Local energies of the spin-1 XY chain

Each site n ∈ ℤ has a spin Sₙ of length 1 (ħ = 1), and

H = Σₙ [−SˣₙSˣₙ₊₁ − 0.25 SʸₙSʸₙ₊₁].

Bound the ground-state energy per site, e, by Barta's inequality with Jastrow functions.

Bounds are rounded outwards (lower ones down, upper ones and ⟨H⟩ up), but a fraction's decimal after ≈ is rounded to the nearest. Gaps come from the printed bounds.

No off-diagonal element in the z basis is positive. The ground state is then nonnegative, so for any ψ > 0, e is an average of the local energy Hψ/ψ per site over configurations, and at least its minimum. For spins of length s and z component m, put ψ = φ Π √binomial(2s, s + m). A step from m to m ± 1 then contributes s ∓ m in place of a square root. In patterns, +, 0 and − are m = 1, 0 and −1.

For φ = 1 the local energy is −0.75 on the repeated pattern +, −1 on 0, −1.25 on +−, −11/12 on ++0, −13/12 on ++− and −1.125 on +0+−, and a search of all patterns finds nothing lower than −1.25.

For φ = Πₙ u^((Sᶻₙ)²), lowering Sᶻₙ and lowering Sᶻₙ₊₁ multiplies φ by u^(−2Sᶻₙ − 2Sᶻₙ₊₁ + 2); lowering Sᶻₙ and raising Sᶻₙ₊₁, by u^(−2Sᶻₙ + 2Sᶻₙ₊₁ + 2) (with the values before the move).

pattern | local energy | at u = 18/17
+ | −0.75u⁻² | −0.6690
0 | −u² | −1.1211
+0 | −1 | −1.0000
+− | −1.25u⁻² | −1.1150
+000 | −0.5 − 0.5u² | −1.0606

Each piece of the local energy depends on at most two consecutive spins, so a configuration is a path through overlapping words, and the lowest is a cycle. The table shows a few, including the lowest from a search of them all, the pattern 0, so e ≥ −324/289 ≈ −1.1211.

For φ = Πₙ u^(SᶻₙSᶻₙ₊₁), lowering Sᶻₙ and lowering Sᶻₙ₊₁ multiplies φ by u^(−Sᶻₙ₋₁ − Sᶻₙ − Sᶻₙ₊₁ − Sᶻₙ₊₂ + 1); lowering Sᶻₙ and raising Sᶻₙ₊₁, by u^(−Sᶻₙ₋₁ + Sᶻₙ − Sᶻₙ₊₁ + Sᶻₙ₊₂ − 1).

pattern | local energy | at u = 13/14
+ | −0.75u⁻³ | −0.9367
0 | −0.625u⁻¹ − 0.375u | −1.0213
+0 | −0.375u⁻¹ − 0.625u | −0.9842
+− | −1.25u³ | −1.0008
+0− | −5/12 − (5/12)u − 0.25u² | −1.0191
++0− | −0.75 − 0.15625u⁻² − 0.09375u² | −1.0120

With words of four spins, the search finds no cycle below the pattern 0, so e ≥ −1487/1456 ≈ −1.0213.

A matrix-product state of bond dimension 8 gives e ≤ −1.00527. Each row below optimizes one factor for every product of z components of its type and of even degree. The factors printed above were simplified, so a row of the same type can do better. A gap is the distance to −1.00527 as a fraction of |e| ≈ 1.00527.

products | factors | e ≥ | gap | some lowest patterns | ⟨H⟩ in ψ | time
one site | 1 | −1.119 | 11% | 0, +− | −0.9968 | 0.01 s
pairs, distance ≤ 1 | 2 | −1.021 | 1.6% | 0, +−0, ++−− | −1.00505 | 0.02 s
pairs, distance ≤ 2 | 3 | −1.0107 | 0.54% | 0, +−, ++−− | −1.00526 | 0.02 s
pairs, distance ≤ 3 | 4 | −1.0101 | 0.48% | +, 0, +− | −1.00526 | 0.04 s
pairs, distance ≤ 4 | 5 | −1.0096 | 0.43% | +, 0, +− | not computed | 0.4 s
degree ≤ 4, distance ≤ 2 | 8 | −1.0083 | 0.30% | +, 0, +− | −1.00526 | 0.03 s
degree ≤ 4, distance ≤ 3 | 17 | −1.00573 | 0.046% | +, +000−, +0−+− | −1.00527 | 0.3 s

So local energies and that state give −1.00573 ≤ e ≤ −1.00527. The lower bound comes from the optimized factors of the row “degree ≤ 4, distance ≤ 3”, by a separate certificate that is not printed. For comparison, locally translation-invariant density matrices on four spins give e ≥ −1.00539 (0.06 s), a gap of 0.00012, which is 3.8 times narrower than the 0.00046 of local energies. Altogether, with those density matrices, −1.00539 ≤ e ≤ −1.00527.